Matching powers in a factorization for a Morse-like well

(a) A particle on the line has H = −d²/dx² + V with V = (1/4)e^(−4x) + 2e^(−3x) + (5/2)e^(−2x) − (15/4)e^(−x) (ħ²/2m = 1). E₀ is its lowest energy. Choose the factorization so as to cancel as much of V as possible. Does it give E₀ exactly?
(b) As in (a), with V = (1/4)e^(−4x) + 2e^(−3x) + (3/2)e^(−2x) − (31/4)e^(−x).
(c) As in (a), with V = (1/4)e^(−4x) + 2e^(−3x) + e^(−2x) − (39/4)e^(−x).

Bounds are rounded outwards (lower ones down, upper ones up). Gaps and percentages come from the rounded numbers as printed.

(a) Put y = e^(−x) > 0, so that y′ = −y and V = y⁴/4 + 2y³ + 5y²/2 − 15y/4.

For real W(x), integrating ‖ψ′ + Wψ‖² by parts gives H = A†A + U, with A = d/dx + W and U = V + W′ − W². As A†A ≥ 0, E₀ ≥ inf U, and a number lies under U if the difference can be written with no negative term. Take W = ay² + by + k, and cancel the coefficients in U of
  y⁴: 1/4 − a² = 0, take a = −1/2
  y³: 2 − 2ab = b + 2 = 0, so b = −2
  y²: −2ak − b² − 2a + 5/2 = k − 1/2 = 0, so k = 1/2

With W = −y²/2 − 2y + 1/2,
  W′ = y² + 2y and W² = y⁴/4 + 2y³ + 7y²/2 − 2y + 1/4
  U = y/4 − 1/4
  U + 1/4 = y/4 ≥ 0
so E₀ ≥ −1/4 = −0.25, though not with equality, as U isn't constant.

It pays to cancel less. For W = −y²/2 − 31y/16 + 7/16,
  W′ = y² + 31y/16 and W² = y⁴/4 + 31y³/16 + 849y²/256 − 217y/128 + 49/256
  U = y³/16 + 47y²/256 − 15y/128 − 49/256
  U + 91/432 = y³/16 + 47y²/256 − 15y/128 + 133/6912 = (y − 1/3)²(y/16 + 1/6) + (15/256)(y − 1/9)² ≥ 0
so E₀ ≥ −91/432 > −0.2107.

Upper bound. The mean energy of any trial state is at least E₀. Take ψ = φ = √y·e^(−5y/2), so that ψ′/φ = 5y/2 − 1/2. Averaging over the normalized φ², ⟨yⁿ⁺¹⟩/⟨yⁿ⟩ = (n + 1)/5, so ⟨y⟩ = 1/5, ⟨y²⟩ = 2/25, ⟨y³⟩ = 6/125 and ⟨y⁴⟩ = 24/625. Then
  kinetic = ⟨25y²/4 − 5y/2 + 1/4⟩ = 1/2 − 1/2 + 1/4 = 1/4
  potential = ⟨y⁴/4 + 2y³ + 5y²/2 − 15y/4⟩ = 6/625 + 12/125 + 1/5 − 3/4 = −1111/2500
and E₀ ≤ 1/4 − 1111/2500 = −243/1250 = −0.1944.

So −0.2107 ≤ E₀ ≤ −0.1944, a gap of 8.3% of the binding energy. Numerically (uncertified) E₀ ≈ −0.19653. On the same scale the lower bounds −0.2500 and −0.2107 miss it by 27% and 7.2%, and the upper by 1.1%.

(b) Put y = e^(−x) > 0, so that y′ = −y and V = y⁴/4 + 2y³ + 3y²/2 − 31y/4.

Take W = ay² + by + k, and cancel the coefficients in U of
  y⁴: 1/4 − a² = 0, take a = −1/2
  y³: 2 − 2ab = b + 2 = 0, so b = −2
  y²: −2ak − b² − 2a + 3/2 = k − 3/2 = 0, so k = 3/2

With W = −y²/2 − 2y + 3/2,
  W′ = y² + 2y and W² = y⁴/4 + 2y³ + 5y²/2 − 6y + 9/4
  U = y/4 − 9/4
  U + 9/4 = y/4 ≥ 0
so E₀ ≥ −9/4 = −2.25, though not with equality, as U isn't constant.

It pays to cancel less. For W = −y²/2 − 59y/30 + 43/30,
  W′ = y² + 59y/30 and W² = y⁴/4 + 59y³/30 + 2191y²/900 − 2537y/450 + 1849/900
  U = y³/30 + 59y²/900 − 131y/900 − 1849/900
  U + 17/8 = y³/30 + 59y²/900 − 131y/900 + 127/1800 = (y − 3/4)²(y/30 + 26/225) + 13y/1440 + 1/180 ≥ 0
so E₀ ≥ −17/8 = −2.125.

Upper bound. Take ψ = φ = y^(17/10) e^(−14y/5), so that ψ′/φ = 14y/5 − 17/10. Averaging over the normalized φ², ⟨yⁿ⁺¹⟩/⟨yⁿ⟩ = (5n + 17)/28, so ⟨y⟩ = 17/28, ⟨y²⟩ = 187/392, ⟨y³⟩ = 5049/10976 and ⟨y⁴⟩ = 5049/9604. Then
  kinetic = ⟨196y²/25 − 238y/25 + 289/100⟩ = 187/50 − 289/50 + 289/100 = 17/20
  potential = ⟨y⁴/4 + 2y³ + 3y²/2 − 31y/4⟩ = 5049/38416 + 5049/5488 + 561/784 − 527/112 = −7055/2401
and E₀ ≤ 17/20 − 7055/2401 < −2.088.

So −2.125 ≤ E₀ ≤ −2.088, a gap of 1.8% of the zero-point energy (2.05). Numerically (uncertified) E₀ ≈ −2.0961. On the same scale the lower bounds −2.250 and −2.125 miss it by 7.5% and 1.4%, and the upper by 0.40%.

(c) Put y = e^(−x) > 0, so that y′ = −y and V = y⁴/4 + 2y³ + y² − 39y/4.

Take W = ay² + by + k, and cancel the coefficients in U of
  y⁴: 1/4 − a² = 0, take a = −1/2
  y³: 2 − 2ab = b + 2 = 0, so b = −2
  y²: −2ak − b² − 2a + 1 = k − 2 = 0, so k = 2

With W = −y²/2 − 2y + 2,
  W′ = y² + 2y and W² = y⁴/4 + 2y³ + 2y² − 8y + 4
  U = y/4 − 4
  U + 4 = y/4 ≥ 0
so E₀ ≥ −4, though not with equality, as U isn't constant.

It pays to cancel less. For W = −y²/2 − 99y/50 + 97/50,
  W′ = y² + 99y/50 and W² = y⁴/4 + 99y³/50 + 4951y²/2500 − 9603y/1250 + 9409/2500
  U = y³/50 + 49y²/2500 − 219y/2500 − 9409/2500
  U + 61/16 = (y − 1)²(y/50 + 1/45) + (841/22500)(y − 49/58)² ≥ 0
so E₀ ≥ −61/16 = −3.8125.

Upper bound. Take ψ = φ = y^(12/5) e^(−3y), so that ψ′/φ = 3y − 12/5. Averaging over the normalized φ², ⟨yⁿ⁺¹⟩/⟨yⁿ⟩ = (5n + 24)/30, so ⟨y⟩ = 4/5, ⟨y²⟩ = 58/75, ⟨y³⟩ = 986/1125 and ⟨y⁴⟩ = 6409/5625. Then
  kinetic = ⟨9y² − 72y/5 + 144/25⟩ = 174/25 − 288/25 + 144/25 = 6/5
  potential = ⟨y⁴/4 + 2y³ + y² − 39y/4⟩ = 6409/22500 + 1972/1125 + 58/75 − 39/5 = −37417/7500
and E₀ ≤ 6/5 − 37417/7500 = −28417/7500 < −3.7889.

So −3.8125 ≤ E₀ ≤ −3.7889, a gap of 0.87% of the zero-point energy (2.72). Numerically (uncertified) E₀ ≈ −3.80086. On the same scale the lower bounds −4.0000 and −3.8125 miss it by 7.3% and 0.43%, and the upper by 0.44%.